# A lower bound from separate bonds, with squares for the couplings between them: 6 electrons in 5 orbitals of uracil with its C3–H9 bond stretched to 1.45 Å

Uracil (C₄H₄N₂O₂, SMILES O=c1cc[nH]c(=O)[nH]1, with its heavy atoms numbered from the left), with its C3–H9 bond stretched from 1.08 to 1.45 Å. Bond lengths in Å: C3–C4 1.34. We keep 6 electrons in 5 atom-centred combinations of RHF/6-31G orbitals, and freeze the other 52. They are 1 = sp(C3→H9), 2 = s(H9), 3 = p(N5), 4 = p(C3), 5 = p(C4). Only the Coulomb integrals (pp|qq) and the larger exchange integrals (pq|pq) are kept, and the mean field of the others is included in h.

H = Σ h_pq E_pq + ½ Σ (pq|rs) (E_pq E_rs − δ_qr E_ps), where E_pq = a†_p↑ a_q↑ + a†_p↓ a_q↓. It is defined by these rounded integrals, in millihartree, with h_pq = h_qp and (pq|rs) = (qp|rs) = (rs|pq). Any others are zero.
h11 = −2274, h22 = −1699, h33 = −1967, h44 = −2105, h55 = −1916, h12 = −243, h34 = 28, h35 = −139, h45 = −160
(11|11) = 747, (11|22) = 414, (11|33) = 195, (11|44) = 568, (11|55) = 310, (22|22) = 735, (22|33) = 139, (22|44) = 312, (22|55) = 206, (33|33) = 643, (33|44) = 209, (33|55) = 319, (44|44) = 579, (44|55) = 324, (55|55) = 617
(14|14) = 58

Proved bounds are rounded outwards, the gaps between them come from the printed numbers, and a number after “at most” is rounded up. Means, estimates and other approximate numbers below are rounded one at a time, so a list of them can miss its exact total in the last digit, and one that shows as zero may just be small. The bounds and gains that are used to compare choices come from unrounded coefficients, so a proof with rounded ones can differ from them. Choices that are combined are tuned again together, so their gains do not simply add.

The aim is to bound the lowest energy E of 6 electrons from below, while solving nothing larger than two orbitals. Write E12 for E_pq with p = 1 and q = 2, n1 = E11, T12 = E12 + E21, d1 = n1 (n1 − 1)/2 for double occupation, and |X|² = X†X.

An exchange integral K = (pq|pq) contributes −½ K n_p n_q − 2K S_p·S_q + K P_pq to H, where S_p is the spin in orbital p and P_pq = (E_pq² + E_qp²)/2 moves a pair. Between fragments, count its first term as part of the Coulomb repulsion.

## Choosing the fragments

Keep together pairs of orbitals that form bonds in the Hartree–Fock state, and give each fragment the number of electrons that it has there, rounded:
A: orbitals 1 and 2, joined by h12 = −243, with two electrons
B: orbital 3, with two electrons
C: orbitals 4 and 5, joined by h45 = −160, with two electrons
Solving each bond in the mean field of the rest gives occupations near m = (1.1, 0.9, 2, 1.1, 0.9). The potential that these put on each orbital from the other fragments is (1261.9, 806.6, 856.6, 1291.7, 1164.4). Measure each fragment's excess of electrons Q, and each bond's dipole D, from them:
QA = n1 + n2 − 2, QB = n3 − 2, QC = n4 + n5 − 2
DA = (n1 − n2)/2 − 0.1, DC = (n4 − n5)/2 − 0.1

Then, with the mean field's double counting as the constant,
H = −3148.03 + HA + HB + HC + W + 28 T34 − 139 T35 − 116 S1·S4 + 58 P14
HA = −1012.1 n1 − 892.4 n2 + 747 d1 + 735 d2 + 414 n1 n2 − 243 T12
HB = −1110.4 n3 + 643 d3
HC = −813.3 n4 − 751.6 n5 + 579 d4 + 617 d5 + 324 n4 n5 − 160 T45
W = 167 QA QB + 341.75 QA QC + 167.5 QA DC + 264 QB QC + 56 QB DA − 110 QB DC + 165.5 QC DA + 123 DA DC

## A trial state

Each bond's lowest singlet comes from a 3 × 3 matrix. With the electrons created in the order of their orbitals, up before down, the fragments' states are close to
φA = 43|20⟩ + 50|↑↓⟩ − 50|↓↑⟩ + 31|02⟩, with ⟨HA⟩ ≈ −1846.3 and ⟨DA²⟩ ≈ 0.35
φB = |2⟩, with ⟨HB⟩ ≈ −1577.8
φC = 39|20⟩ + 50|↑↓⟩ − 50|↓↑⟩ + 28|02⟩, with ⟨HC⟩ ≈ −1456.1 and ⟨DC²⟩ ≈ 0.31
From the unrounded means, their product Φ has an energy of about −8028.2. Mixing in a little of what the couplings do to it, in amounts that are tuned numerically with the whole of H, gives
ψ = (1 − 0.09 DA DC − 0.1 E43 + 0.26 E53) Φ
and summing exactly over its determinants shows that E ≤ −8093.4.

## A first bound

Each T lies between −2 and 2, so the hops between fragments contribute at least −334. Each P_pq − 2 S_p·S_q is at least −1, as its two parts act on different occupations, so the exchange contributes at least −58. W has only cross terms, and since 2xy ≥ −x² − y², it becomes a sum of squares once enough of each Q² and D² is added. What is added is subtracted from that fragment's Hamiltonian. The amounts are tuned numerically. A Q² costs nothing so long as the fragment still prefers its own number of electrons, but a D² costs its mean value, so the tuning keeps those small.

Completing squares exactly, with the last Q eliminated, confirms that
W + 383 QA² + 296 QB² + 286 QC² + 100 DA² + 113 DC² ≥ 0.
Subtract from each fragment's Hamiltonian all the terms that were added for it to complete squares, and also μQ, with μ = −166, which changes nothing as the Q add up to zero. Its lowest levels with each number of electrons, rounded down, are then these.

| fragment | 0 | 1 | 2 | 3 | 4 |
| --- | --- | --- | --- | --- | --- |
| A | −1865.0 | −1775.4 | −1882.7 | −1777.7 | −1872.0 |
| B | −1516.0 | −1572.4 | −1577.8 | none | none |
| C | −1477.2 | −1425.1 | −1494.7 | −1415.4 | −1451.0 |

Adding the lowest of each gives E ≥ −3148.03 − 334 − 58 − 1882.7 − 1577.8 − 1494.7 = −8495.23.

The lower bound is at most 401.9 below the upper bound. Evaluating each nonnegative part in ψ shows where that slack lies.

| part | slack |
| --- | --- |
| the bound on the hops | 225.0 |
| the bound on the exchange | 58.0 |
| the quadratic form | 102.1 |
| fragment A, above its lowest level | 2.2 |
| fragment B, above its lowest level | 0.6 |
| fragment C, above its lowest level | 13.9 |
| rounding of the total and of the rows above | 0.1 |

## What to improve

The couplings lower the energy from Φ to ψ by only about 65.2, as they act at second order, while this bound pays for them at first order. The cure is to use squares whose large part gives zero on Φ.

For the hops, it may help to use each bond's bonding and antibonding orbitals, which are nearly full and nearly empty unless the bond is stretched. Name them after the bond, with a star for antibonding. Before normalizing, simple ones are
A = (1, 1) and A* = (1, −1) on orbitals 1 and 2, with ⟨nA*⟩ ≈ 0.05 in φA
C = (1, 1) and C* = (1, −1) on orbitals 4 and 5, with ⟨nC*⟩ ≈ 0.08 in φC
Between the normalized orbitals, the hops are
−(111/√2) T(3, C) + (167/√2) T(3, C*)

With the best coefficients, better squares would gain this much (computed, not proved).

| better squares for | gain |
| --- | --- |
| the hops as they stand | 237.3 |
| the hops in terms of bonding and antibonding orbitals | 237.5 |
| the exchange | 38.4 |
| the dipoles | 69.4 |

Combined with the exchange and the dipoles, the two ways of treating the hops would gain about 356.6 and 351.9 in all, when tuned together. Treat the hops as they stand, the exchange and the dipoles.

Besides rounding, two things can make a proof fall short: its tuning leaves safety margins, and it doesn't split a coupling between two fragments if either unrounded part would be under a fifth of it.

## Squares for the charge transfer

Let [Q > 0] and [Q < 0] project on too many and too few electrons in the fragment of orbital p. Removing an electron from p either starts from Q > 0 or ends at Q < 0, so, summing over spin,
|α a_p [Q > 0] + τ a_q|²/α + |α′ a_p† [Q < 0] − τ a_q†|²/α′ = τ T_pq + α n_p [Q > 0] + (τ²/α) n_q + α′ (2 − n_p) [Q < 0] + (τ²/α′)(2 − n_q).
The terms with α and α′ act only on ionized fragments, whose levels have room to come down. A hop's coefficient can be split into a part τ for each of its ends, to use the room in both fragments. With tuned values, and rounding up,
28 T34 + 44.1(2 − n3) [QB < 0] + 17.8(2 − n4) ≥ 0
−139 T35 + 331(2 − n3) [QB < 0] + 58.4(2 − n5) ≥ 0

## Squares for the exchange

The spin S_p of one orbital in a bond turns the bond's singlet into its triplet. So does the anti-Hermitian spin current S_pq − S_qp, where S_pq = ½ a_p† σ a_q with σ the Pauli matrices. A combination Y of the two annihilates the singlet if, apart from its sign, the current's coefficient is the covalent amplitude divided by the sum of the ionic ones. Rounding that gives
Y1 = S1 − 0.68(S12 − S21)

For a spin S_r in another fragment, summing over components, |α Y_p + ½ τ S_r|²/α = τ S_p·S_r + α |Y_p|² + (τ²/4α) S_r², and α can grow until an excited level of p's fragment comes down to its ground state. With tuned values, and rounding up,
−116 S1·S4 + 217|Y1|² + 15.6 S4² ≥ 0

Removing a pair from orbital p, with b_p = a_p↓ a_p↑, either starts from Q > 0 in its fragment or ends at Q < −1. With brackets for the projectors on these, and e_p = 1 − n_p + d_p for an empty orbital, the squares |α b_p [Q > 0] + τ b_q|²/α + |α′ b_p† [Q < −1] + τ b_q†|²/α′ give, after rounding up,
58 P14 + 131 d1 [QA > 0] + 25.7 d4 + 1001 e1 [QA < −1] + 3.4 e4 ≥ 0

## Squares for the dispersion

Give half of each product of two dipoles to each of its bonds. The terms of W with a dipole are then Σ D V, where the fields are
VA = 56 QB + 165.5 QC + 61.5 DC
VC = 167.5 QA − 110 QB + 61.5 DA
D doesn't vanish on a bond's state φ, but the anti-Hermitian current E_pq − E_qp excites φ in nearly the same way. So R = D + y (E_pq − E_qp) nearly annihilates it, when y minimizes the length of Rφ:
RA = DA − 0.36(E12 − E21), with ⟨|RA|²⟩ ≈ 0.002 in φA
RC = DC − 0.33(E45 − E54), with ⟨|RC|²⟩ ≈ 0.002 in φC
The current drops out of the cross term of the square w |R + V/2w|² = w |R|² + D V + V²/4w, because it commutes with V. That replaces D V by −V²/4w, a polarization energy, and subtracts w |R|² from the bond's Hamiltonian. So w can grow until that brings one of the bond's other levels down to φ. Tuning all the coefficients together gives w = 299 for A and w = 240 for C. What is left of W is its terms with two Q, which we call W′.

## The improved bound

Completing squares exactly, with the last Q eliminated, confirms that
W′ − VA²/1196 − VC²/960 + 203 QA² + 78 QB² + 223 QC² + 16 DA² + 7 DC² ≥ 0.
Subtract from each fragment's Hamiltonian all the terms that were added for it to complete squares, and also μQ, with μ = −10, which changes nothing as the Q add up to zero. Its lowest levels with each number of electrons, rounded down, are then these.

| fragment | 0 | 1 | 2 | 3 | 4 |
| --- | --- | --- | --- | --- | --- |
| A | −1836.2 | −1555.0 | −1853.1 | −1849.1 | −1597.2 |
| B | −1082.2 | −1573.5 | −1577.8 | none | none |
| C | −1070.3 | −1314.1 | −1561.4 | −1557.9 | −1538.0 |

Adding the lowest of each gives E ≥ −3148.03 − 1853.1 − 1577.8 − 1561.4 = −8140.33.

The lower bound is at most 47.0 below the upper bound. Evaluating each nonnegative part in ψ shows where that slack lies.

| part | slack |
| --- | --- |
| the squares for T34 | 4.1 |
| the squares for T35 | 5.6 |
| the squares for S1·S4 | 7.8 |
| the squares for P14 | 6.5 |
| the square with RA | 1.9 |
| the square with RC | 2.1 |
| the quadratic form | 7.1 |
| fragment A, above its lowest level | 1.0 |
| fragment B, above its lowest level | 0.5 |
| fragment C, above its lowest level | 10.3 |
| rounding of the total and of the rows above | 0.1 |

## Result

So, rounding outwards, −8140.4 ≤ E ≤ −8093.4 is proved for this Hamiltonian. The window is 47.0 millihartree wide. Diagonalizing in floating point gives E ≈ −8099.8, which isn't part of the proof.

# The same method for 6 electrons in 5 orbitals of uracil with its C3–H9 bond stretched to 2.40 Å

Uracil (C₄H₄N₂O₂, SMILES O=c1cc[nH]c(=O)[nH]1, with its heavy atoms numbered from the left), with its C3–H9 bond stretched from 1.08 to 2.40 Å. Bond lengths in Å: C3–C4 1.34. We keep 6 electrons in 5 atom-centred combinations of RHF/6-31G orbitals, and freeze the other 52. They are 1 = sp(C3→H9), 2 = s(H9), 3 = p(N5), 4 = p(C3), 5 = p(C4). Only the Coulomb integrals (pp|qq) and the larger exchange integrals (pq|pq) are kept, and the mean field of the others is included in h.

H = Σ h_pq E_pq + ½ Σ (pq|rs) (E_pq E_rs − δ_qr E_ps), where E_pq = a†_p↑ a_q↑ + a†_p↓ a_q↓. It is defined by these rounded integrals, in millihartree, with h_pq = h_qp and (pq|rs) = (qp|rs) = (rs|pq). Any others are zero.
h11 = −2047, h22 = −1394, h33 = −1947, h44 = −1977, h55 = −1868, h12 = −81, h34 = 27, h35 = −139, h45 = −160
(11|11) = 646, (11|22) = 274, (11|33) = 192, (11|44) = 529, (11|55) = 301, (22|22) = 620, (22|33) = 117, (22|44) = 218, (22|55) = 163, (33|33) = 644, (33|44) = 209, (33|55) = 320, (44|44) = 585, (44|55) = 324, (55|55) = 619
(14|14) = 46

The aim is to bound the lowest energy E of 6 electrons from below, while solving nothing larger than two orbitals.

## Choosing the fragments

Keep together pairs of orbitals that form bonds in the Hartree–Fock state, and give each fragment the number of electrons that it has there, rounded:
A: orbitals 1 and 2, joined by h12 = −81, with two electrons
B: orbital 3, with two electrons
C: orbitals 4 and 5, joined by h45 = −160, with two electrons
Solving each bond in the mean field of the rest gives occupations near m = (1, 1, 2, 1.1, 0.9). The potential that these put on each orbital from the other fragments is (1211.5, 620.5, 826.9, 1142, 1104). Measure each fragment's excess of electrons Q, and each bond's dipole D, from them:
QA = n1 + n2 − 2, QB = n3 − 2, QC = n4 + n5 − 2
DA = (n1 − n2)/2, DC = (n4 − n5)/2 − 0.1

Then, with the mean field's double counting as the constant,
H = −2867.8 + HA + HB + HC + W + 27 T34 − 139 T35 − 92 S1·S4 + 46 P14
HA = −835.5 n1 − 773.5 n2 + 646 d1 + 620 d2 + 274 n1 n2 − 81 T12
HB = −1120.1 n3 + 644 d3
HC = −835 n4 − 764 n5 + 585 d4 + 619 d5 + 324 n4 n5 − 160 T45
W = 154.5 QA QB + 297 QA QC + 130 QA DC + 264.5 QB QC + 75 QB DA − 111 QB DC + 213 QC DA + 150 DA DC

## A trial state

Each bond's lowest singlet comes from a 3 × 3 matrix. With the electrons created in the order of their orbitals, up before down, the fragments' states are close to
φA = 22|20⟩ + 50|↑↓⟩ − 50|↓↑⟩ + 17|02⟩, with ⟨HA⟩ ≈ −1398.0 and ⟨DA²⟩ ≈ 0.13
φB = |2⟩, with ⟨HB⟩ ≈ −1596.2
φC = 39|20⟩ + 50|↑↓⟩ − 50|↓↑⟩ + 28|02⟩, with ⟨HC⟩ ≈ −1489.7 and ⟨DC²⟩ ≈ 0.31
From the unrounded means, their product Φ has an energy of about −7351.7. Mixing in a little of what the couplings do to it, in amounts that are tuned numerically with the whole of H, gives
ψ = (1 − 0.1 DA DC − 0.1 E43 + 0.26 E53) Φ
and summing exactly over its determinants shows that E ≤ −7416.1.

## A first bound

Each T lies between −2 and 2, so the hops between fragments contribute at least −332. Each P_pq − 2 S_p·S_q is at least −1, as its two parts act on different occupations, so the exchange contributes at least −46.

Completing squares exactly, with the last Q eliminated, confirms that
W + 247 QA² + 259 QB² + 272 QC² + 173 DA² + 121 DC² ≥ 0.
Subtract from each fragment's Hamiltonian all the terms that were added for it to complete squares, and also μQ, with μ = −212, which changes nothing as the Q add up to zero. Its lowest levels with each number of electrons, rounded down, are then these.

| fragment | 0 | 1 | 2 | 3 | 4 |
| --- | --- | --- | --- | --- | --- |
| A | −1412.0 | −1393.5 | −1431.0 | −1393.8 | −1420.0 |
| B | −1460.0 | −1591.1 | −1596.2 | none | none |
| C | −1513.3 | −1476.7 | −1531.0 | −1405.0 | −1363.3 |

Adding the lowest of each gives E ≥ −2867.8 − 332 − 46 − 1431 − 1596.2 − 1531 = −7804.

The lower bound is at most 387.9 below the upper bound.

| part | slack |
| --- | --- |
| the bound on the hops | 223.5 |
| the bound on the exchange | 46.0 |
| the quadratic form | 88.3 |
| fragment A, above its lowest level | 9.9 |
| fragment B, above its lowest level | 0.6 |
| fragment C, above its lowest level | 19.4 |
| rounding of the total and of the rows above | 0.2 |

## What to improve

The couplings lower the energy from Φ to ψ by only about 64.4, as they act at second order, while this bound pays for them at first order.

For the hops, it may help to use each bond's bonding and antibonding orbitals, which are nearly full and nearly empty unless the bond is stretched. Before normalizing, simple ones are
A = (1, 1) and A* = (1, −1) on orbitals 1 and 2, with ⟨nA*⟩ ≈ 0.32 in φA
C = (1, 1) and C* = (1, −1) on orbitals 4 and 5, with ⟨nC*⟩ ≈ 0.08 in φC
Between the normalized orbitals, the hops are
−(112/√2) T(3, C) + (166/√2) T(3, C*)

With the best coefficients, better squares would gain this much (computed, not proved).

| better squares for | gain |
| --- | --- |
| the hops as they stand | 210.5 |
| the hops in terms of bonding and antibonding orbitals | 211.1 |
| the exchange | 26.0 |
| the dipoles | 66.1 |

Combined with the exchange and the dipoles, the two ways of treating the hops would gain about 308.5 and 299.7 in all, when tuned together. Treat the hops as they stand, the exchange and the dipoles.

## Squares for the charge transfer

With tuned values, and rounding up,
27 T34 + 27.8(2 − n3) [QB < 0] + 26.3(2 − n4) ≥ 0
−139 T35 + 249(2 − n3) [QB < 0] + 77.6(2 − n5) ≥ 0

## Squares for the exchange

The spin S_p of one orbital in a bond turns the bond's singlet into its triplet. So does the anti-Hermitian spin current S_pq − S_qp, where S_pq = ½ a_p† σ a_q with σ the Pauli matrices. A combination Y of the two annihilates the singlet if, apart from its sign, the current's coefficient is the covalent amplitude divided by the sum of the ionic ones. Rounding that gives
Y4 = S4 − 0.75(S45 − S54)

With tuned values, and rounding up,
−92 S1·S4 + 93.9|Y4|² + 22.6 S1² ≥ 0

Removing a pair from orbital p, with b_p = a_p↓ a_p↑, either starts from Q > 0 in its fragment or ends at Q < −1. With brackets for the projectors on these, and e_p = 1 − n_p + d_p for an empty orbital, the squares |α b_p [Q > 0] + τ b_q|²/α + |α′ b_p† [Q < −1] + τ b_q†|²/α′ give
46 P14 + 95.6 d4 [QC > 0] + 22.2 d1 + 172 e4 [QC < −1] + 12.4 e1 ≥ 0

## Squares for the dispersion

The terms of W with a dipole are then Σ D V, where the fields are
VA = 75 QB + 213 QC + 75 DC
VC = 130 QA − 111 QB + 75 DA
D doesn't vanish on a bond's state φ, but the anti-Hermitian current E_pq − E_qp excites φ in nearly the same way. So R = D + y (E_pq − E_qp) nearly annihilates it, when y minimizes the length of Rφ:
RA = DA − 0.19(E12 − E21), with ⟨|RA|²⟩ ≈ 0.003 in φA
RC = DC − 0.33(E45 − E54), with ⟨|RC|²⟩ ≈ 0.002 in φC
Tuning all the coefficients together gives w = 217 for A and w = 228 for C.

## The improved bound

Completing squares exactly, with the last Q eliminated, confirms that
W′ − VA²/868 − VC²/912 + 170 QA² + 76 QB² + 246 QC² + 32 DA² + 15 DC² ≥ 0.
Subtract from each fragment's Hamiltonian all the terms that were added for it to complete squares, and also μQ, with μ = −119, which changes nothing as the Q add up to zero. Its lowest levels with each number of electrons, rounded down, are then these.

| fragment | 0 | 1 | 2 | 3 | 4 |
| --- | --- | --- | --- | --- | --- |
| A | −930.4 | −1230.2 | −1422.7 | −1418.0 | −1320.2 |
| B | −1095.6 | −1591.9 | −1596.2 | none | none |
| C | −1604.3 | −1562.1 | −1616.0 | −1611.9 | −1542.1 |

Adding the lowest of each gives E ≥ −2867.8 − 1422.7 − 1596.2 − 1616 = −7502.7.

The lower bound is at most 86.6 below the upper bound.

| part | slack |
| --- | --- |
| the squares for T34 | 10.1 |
| the squares for T35 | 15.8 |
| the squares for S1·S4 | 17.4 |
| the squares for P14 | 7.8 |
| the square with RA | 4.8 |
| the square with RC | 1.9 |
| the quadratic form | 8.8 |
| fragment A, above its lowest level | 2.7 |
| fragment B, above its lowest level | 0.5 |
| fragment C, above its lowest level | 16.7 |
| rounding of the total and of the rows above | 0.1 |

## Result

So −7502.7 ≤ E ≤ −7416.1 is proved for this Hamiltonian. The window is 86.6 millihartree wide. Diagonalizing in floating point gives E ≈ −7423.7, which isn't part of the proof.

# The same method for two Si–H σ bonds and one lone pair of the molecule OC=CO[SiH3]

The molecule C₂H₆O₂Si (SMILES OC=CO[SiH3], with its heavy atoms numbered from the left). Bond lengths in Å: Si–H10, Si–H11 1.46. We keep 6 electrons in 5 atom-centred combinations of RHF/6-31G orbitals, and freeze the other 42. They are 1 = sp(O4), 2 = sp(Si→H10), 3 = s(H10), 4 = sp(Si→H11), 5 = s(H11). Only the Coulomb integrals (pp|qq) and the larger exchange integrals (pq|pq) are kept, and the mean field of the others is included in h. Off-diagonal elements of h that are smaller than 20 millihartree are dropped.

H = Σ h_pq E_pq + ½ Σ (pq|rs) (E_pq E_rs − δ_qr E_ps), where E_pq = a†_p↑ a_q↑ + a†_p↓ a_q↓. It is defined by these rounded integrals, in units of 5 millihartree, with h_pq = h_qp and (pq|rs) = (qp|rs) = (rs|pq). Any others are zero.
h11 = −478, h22 = −368, h33 = −358, h44 = −368, h55 = −358, h12 = 10, h13 = −5, h14 = 10, h15 = −5, h23 = −61, h24 = −14, h25 = −7, h34 = −7, h45 = −61
(11|11) = 171, (11|22) = 53, (11|33) = 39, (11|44) = 53, (11|55) = 39, (22|22) = 95, (22|33) = 78, (22|44) = 78, (22|55) = 56, (33|33) = 160, (33|44) = 56, (33|55) = 42, (44|44) = 95, (44|55) = 78, (55|55) = 160
(24|24) = 10

The aim is to bound the lowest energy E of 6 electrons from below, while solving nothing larger than two orbitals.

## Choosing the fragments

Keep together pairs of orbitals that form bonds in the Hartree–Fock state, and give each fragment the number of electrons that it has there, rounded:
A: orbital 1, with two electrons
B: orbitals 2 and 3, joined by h23 = −61, with two electrons
C: orbitals 4 and 5, joined by h45 = −61, with two electrons
Solving each bond in the mean field of the rest gives occupations near m = (2, 0.9, 1.1, 0.9, 1.1). The potential that these put on each orbital from the other fragments is (181.2, 233.3, 174.6, 233.3, 174.6). Measure each fragment's excess of electrons Q, and each bond's dipole D, from them:
QA = n1 − 2, QB = n2 + n3 − 2, QC = n4 + n5 − 2
DB = (n2 − n3)/2 + 0.1, DC = (n4 − n5)/2 + 0.1

Then, with the mean field's double counting as the constant,
H = −583.23 + HA + HB + HC + W + 10 T12 − 5 T13 + 10 T14 − 5 T15 − 14 T24 − 7 T25 − 7 T34 − 20 S2·S4 + 10 P24
HA = −296.8 n1 + 171 d1
HB = −134.7 n2 − 183.4 n3 + 95 d2 + 160 d3 + 78 n2 n3 − 61 T23
HC = −134.7 n4 − 183.4 n5 + 95 d4 + 160 d5 + 78 n4 n5 − 61 T45
W = 46 QA QB + 46 QA QC + 14 QA DB + 14 QA DC + 56.75 QB QC + 15.5 QB DC + 15.5 QC DB + 3 DB DC

## A trial state

Each bond's lowest singlet comes from a 3 × 3 matrix. With the electrons created in the order of their orbitals, up before down, the fragments' states are close to
φA = |2⟩, with ⟨HA⟩ ≈ −422.60
φB = 37|20⟩ + 50|↑↓⟩ − 50|↓↑⟩ + 46|02⟩, with ⟨HB⟩ ≈ −340.54 and ⟨DB²⟩ ≈ 0.40
φC = 37|20⟩ + 50|↑↓⟩ − 50|↓↑⟩ + 46|02⟩, with ⟨HC⟩ ≈ −340.54 and ⟨DC²⟩ ≈ 0.40
From the unrounded means, their product Φ has an energy of about −1686.90. Mixing in a little of what the couplings do to it, in amounts that are tuned numerically with the whole of H, gives
ψ = (1 − 0.07 E21 + 0.06 E24 + 0.04 E25 + 0.02 E31 − 0.07 E41 + 0.06 E42 + 0.04 E43 + 0.02 E51) Φ
and summing exactly over its determinants shows that E ≤ −1691.04.

## A first bound

Each T lies between −2 and 2, so the hops between fragments contribute at least −116. Each P_pq − 2 S_p·S_q is at least −1, as its two parts act on different occupations, so the exchange contributes at least −10.

Completing squares exactly, with the last Q eliminated, confirms that
W + 0.1 QA² + 76 QB² + 76 QC² + 2.8 DB² + 2.8 DC² ≥ 0.
Subtract from each fragment's Hamiltonian all the terms that were added for it to complete squares, and also μQ, with μ = −17, which changes nothing as the Q add up to zero. Its lowest levels with each number of electrons, rounded down, are then these.

| fragment | 0 | 1 | 2 | 3 | 4 |
| --- | --- | --- | --- | --- | --- |
| A | −34.40 | −313.90 | −422.60 | none | none |
| B | −338.03 | −318.36 | −341.67 | −314.96 | −339.23 |
| C | −338.03 | −318.36 | −341.67 | −314.96 | −339.23 |

Adding the lowest of each gives E ≥ −583.23 − 116 − 10 − 422.6 − 341.67 − 341.67 = −1815.17.

The lower bound is at most 124.13 below the upper bound.

| part | slack |
| --- | --- |
| the bound on the hops | 107.61 |
| the bound on the exchange | 10.06 |
| the quadratic form | 3.68 |
| fragment A, above its lowest level | 1.78 |
| fragment B, above its lowest level | 0.50 |
| fragment C, above its lowest level | 0.50 |

## What to improve

The couplings lower the energy from Φ to ψ by only about 4.14, as they act at second order, while this bound pays for them at first order.

For the hops, it may help to use each bond's bonding and antibonding orbitals, which are nearly full and nearly empty unless the bond is stretched. Before normalizing, simple ones are
B = (1, 1) and B* = (1, −1) on orbitals 2 and 3, with ⟨nB*⟩ ≈ 0.02 in φB
C = (1, 1) and C* = (1, −1) on orbitals 4 and 5, with ⟨nC*⟩ ≈ 0.02 in φC
Between the normalized orbitals, the hops are
(5/√2) T(1, B) + (15/√2) T(1, B*) + (5/√2) T(1, C) + (15/√2) T(1, C*) − 14 T(B, C) − 7 T(B, C*) − 7 T(B*, C)

With the best coefficients, better squares would gain this much (computed, not proved).

| better squares for | gain |
| --- | --- |
| the hops as they stand | 84.92 |
| the hops in terms of bonding and antibonding orbitals | 103.39 |
| the exchange | 8.97 |
| the dipoles | 2.16 |

The gain for the dipoles alone is no more than 2% of the gap between the bounds, so we don't try those squares together with the others.

Combined with the exchange, the two ways of treating the hops would gain about 90.55 and 110.30 in all, when tuned together. Treat the hops in terms of bonding and antibonding orbitals and the exchange.

## Squares for the hops that Pauli's principle blocks

A hop τ T between two nearly full orbitals p and q can hardly act. Summing over spin, |α a_p† − τ a_q†|²/α = τ T_pq + α (2 − n_p) + (τ²/α)(2 − n_q), in which both new terms nearly vanish on Φ. Between two nearly empty orbitals, use |α a_p + τ a_q|²/α in the same way. With α tuned, and rounding up,
(5/√2) T(1, B) + 3.37(2 − n1) + 3.72(2 − nB) ≥ 0
(5/√2) T(1, C) + 3.37(2 − n1) + 3.72(2 − nC) ≥ 0
−14 T(B, C) + 14(2 − nB) + 14(2 − nC) ≥ 0

## Squares for the charge transfer

With tuned values, and rounding up,
(15/√2) T(1, B*) + 58(2 − n1) [QA < 0] + 1.94(2 − nB*) ≥ 0
(15/√2) T(1, C*) + 58(2 − n1) [QA < 0] + 1.94(2 − nC*) ≥ 0
−7 T(B, C*) + 6.15 nB [QB > 0] + 7.98 nC* + 56(2 − nB) [QB < 0] + 0.88(2 − nC*) ≥ 0
−7 T(B*, C) + 6.15 nC [QC > 0] + 7.98 nB* + 56(2 − nC) [QC < 0] + 0.88(2 − nB*) ≥ 0

## Squares for the exchange

The spin S_p of one orbital in a bond turns the bond's singlet into its triplet. So does the anti-Hermitian spin current S_pq − S_qp, where S_pq = ½ a_p† σ a_q with σ the Pauli matrices. A combination Y of the two annihilates the singlet if, apart from its sign, the current's coefficient is the covalent amplitude divided by the sum of the ionic ones. Rounding that gives
Y2 = S2 − 0.6(S23 − S32)
Y4 = S4 − 0.6(S45 − S54)

With tuned values, and rounding up,
−10 S2·S4 + 31|Y2|² + 0.81 S4² ≥ 0
−10 S2·S4 + 31|Y4|² + 0.81 S2² ≥ 0

Removing a pair from orbital p, with b_p = a_p↓ a_p↑, either starts from Q > 0 in its fragment or ends at Q < −1. With brackets for the projectors on these, and e_p = 1 − n_p + d_p for an empty orbital, the squares |α b_p [Q > 0] + τ b_q|²/α + |α′ b_p† [Q < −1] + τ b_q†|²/α′ give
5 P24 + 11 d2 [QB > 0] + 2.28 d4 + 33 e2 [QB < −1] + 0.76 e4 ≥ 0
5 P24 + 11 d4 [QC > 0] + 2.28 d2 + 33 e4 [QC < −1] + 0.76 e2 ≥ 0

## The improved bound

Completing squares exactly, with the last Q eliminated, confirms that
W + 12.3 QA² + 45.1 QB² + 45.1 QC² + 5.1 DB² + 5.1 DC² ≥ 0.
Subtract from each fragment's Hamiltonian all the terms that were added for it to complete squares, and also μQ, with μ = 11, which changes nothing as the Q add up to zero. Its lowest levels with each number of electrons, rounded down, are then these.

| fragment | 0 | 1 | 2 | 3 | 4 |
| --- | --- | --- | --- | --- | --- |
| A | −272.68 | −420.84 | −422.60 | none | none |
| B | −345.30 | −348.42 | −349.69 | −348.32 | −313.20 |
| C | −345.30 | −348.42 | −349.69 | −348.32 | −313.20 |

Adding the lowest of each gives E ≥ −583.23 − 422.6 − 349.69 − 349.69 = −1705.21.

The lower bound is at most 14.17 below the upper bound.

| part | slack |
| --- | --- |
| the squares for T(1, B) | 0.16 |
| the squares for T(1, B*) | 2.10 |
| the squares for T(1, C) | 0.16 |
| the squares for T(1, C*) | 2.10 |
| the squares for T(B, C) | 0.45 |
| the squares for T(B, C*) | 1.08 |
| the squares for T(B*, C) | 1.08 |
| the squares for S2·S4 | 0.94 |
| the squares for P24 | 1.31 |
| the quadratic form | 4.58 |
| fragment A, above its lowest level | 0.03 |
| fragment B, above its lowest level | 0.10 |
| fragment C, above its lowest level | 0.10 |
| rounding of the total and of the rows above | −0.02 |

## Result

So −1705.21 ≤ E ≤ −1691.04 is proved for this Hamiltonian. The window is 14.17 wide (about 71 millihartree). Diagonalizing in floating point gives E ≈ −1691.24, which isn't part of the proof.